One- and two-photon Jaynes–Cummings model with a Kerr term: lowest level of a sector

A doublet (σz = ±1, σ₊ = σ₋† = |↑⟩⟨↓|) couples to an untruncated oscillator a. In units of a's quantum,
H = a†a + 0.25σz + 0.1a†²a² + 0.2(a²σ₊ + a†²σ₋) + 0.6(aσ₊ + a†σ₋).
Enclose the lowest energy E among the states that H connects to |1,↓⟩ (one quantum).

Bounds, which may include a small safety margin, are rounded outwards (lower ones down, upper ones up). Gaps, misses and percentage errors come from the printed numbers.

a²σ₊ annihilates |1,↓⟩, and aσ₊ and a†²σ₋ alternately generate |1,↓⟩, |0,↑⟩, |2,↓⟩, |1,↑⟩, |3,↓⟩, …. In this chain d(n) = ⟨n|H|n⟩ and β(n) = ⟨n−1|H|n⟩², counting sites from 0.
|j+1,↓⟩: d(2j) = (j+1) − 0.25 + 0.1j(j+1) = 0.1j² + 1.1j + 0.75, β(2j) = 0.04j(j+1).
|j,↑⟩: d(2j+1) = 0.1j² + 0.9j + 0.25, β(2j+1) = 0.36(j+1).
Thus d = 0.75, 0.25, 1.95, 1.25, 3.35, 2.45, 4.95, 3.85, … and β = 0, 0.36, 0.08, 0.72, 0.24, 1.08, 0.48, 1.44, ….

For any weight q > 0, a link can lower the energy by at most qψ(n)² + (β/q)ψ(n−1)², by a completed square. So H ≥ diag R, with R(n) = d(n) − q(n) − β(n+1)/q(n+1) and q(0) = 0. The weights q(2j) = 0.625(j+1) and q(2j+1) = 0.4(j+1) give, for n ≥ 1,
R(2j) = 0.1j² + 1.1j + 0.75 − 0.625(j+1) − 0.9 = 0.1j² + 0.475j − 0.775,
R(2j+1) = 0.1j² + 0.9j + 0.25 − 0.4(j+1) − 0.064(j+1) = 0.1j² + 0.436j − 0.214.
So R = −0.15, −0.214, −0.2, 0.322, 0.575, … and E ≥ R(1) = −0.214.

Now keep sites 0 to 4 exact. For the tail, q(2j) = 0.64(j+1) and q(2j+1) = 0.64(j+1) give, for n ≥ 1,
R(2j) = 0.1j² + 1.1j + 0.75 − 0.64(j+1) − 0.5625 = 0.1j² + 0.46j − 0.4525,
R(2j+1) = 0.1j² + 0.9j + 0.25 − 0.64(j+1) − 0.0625(j+1) = 0.1j² + 0.1975j − 0.4525.
Beyond site 4, R(n) ≥ R(5) = 0.3425 ≥ x = −0.186, so there the pivots of H − x, eliminated inwards by p(n) = d(n) − x − β(n+1)/p(n+1), are at least q(n). From q(5) = 1.92, rounding down:
p(4): 3.536 − 1.08/1.92 → 2.973
p(3): 1.436 − 0.24/2.973 → 1.355
p(2): 2.136 − 0.72/1.355 → 1.604
p(1): 0.436 − 0.08/1.604 → 0.386
p(0): 0.936 − 0.36/0.386 → 0.003
All are positive, so E ≥ −0.186. The state ψ = (13, −20, 4, −2) has Σψ² = 589 and Σdψ² = 126.75 + 100 + 31.2 + 5 = 262.95, and the links subtract 2(260√0.36 + 80√0.08 + 8√0.72) ≥ 370.83, so ⟨H⟩ ≤ (262.95 − 370.83)/589 ≤ −0.183.

The coupling lowers the level by S = d(1) − E ≈ 0.435. Each row is a separate certificate, whose pivots keep more digits than the worked ones.
last site kept | lower (pivots) | upper (chain cut there) | gap/S | time
1 | −0.194 | −0.149 | 0.10 | 3 ms
2 | −0.1857 | −0.1762 | 0.022 | 3 ms
3 | −0.1854 | −0.1843 | 0.0025 | 3 ms
4 | −0.18495 | −0.18484 | 2.5e-4 | 3 ms
6 | −0.18491725 | −0.18491684 | 9.4e-7 | 4 ms
7 | −0.184917101 | −0.184917082 | 4.4e-8 | 4 ms

The bound −0.214 misses by 6.7% of S, of which 79% is ⟨R⟩ − R(1) and 21% the dropped squares. Uncertified, ⟨a†a⟩ ≈ 0.335 and ⟨σz⟩ ≈ 0.391.

Second-order perturbation theory about site 1 gives 0.25 − 0.36/0.5 − 0.08/1.7 ≈ −0.517, which is too low by 76% of S.

With the couplings scaled by λ, new round weights, and the miss and S taken from each row's upper bound:
λ | bound from the least R | E | its miss/S
0.25 | 0.19600 | [0.20572, 0.20573] | 22%
0.5 | 0.0840 | [0.0997, 0.0998] | 11%
1.5 | −0.5460 | [−0.5151, −0.5150] | 4.1%
2 | −1.050 | [−0.889, −0.888] | 14%
3 | −2.540 | [−1.875, −1.874] | 31%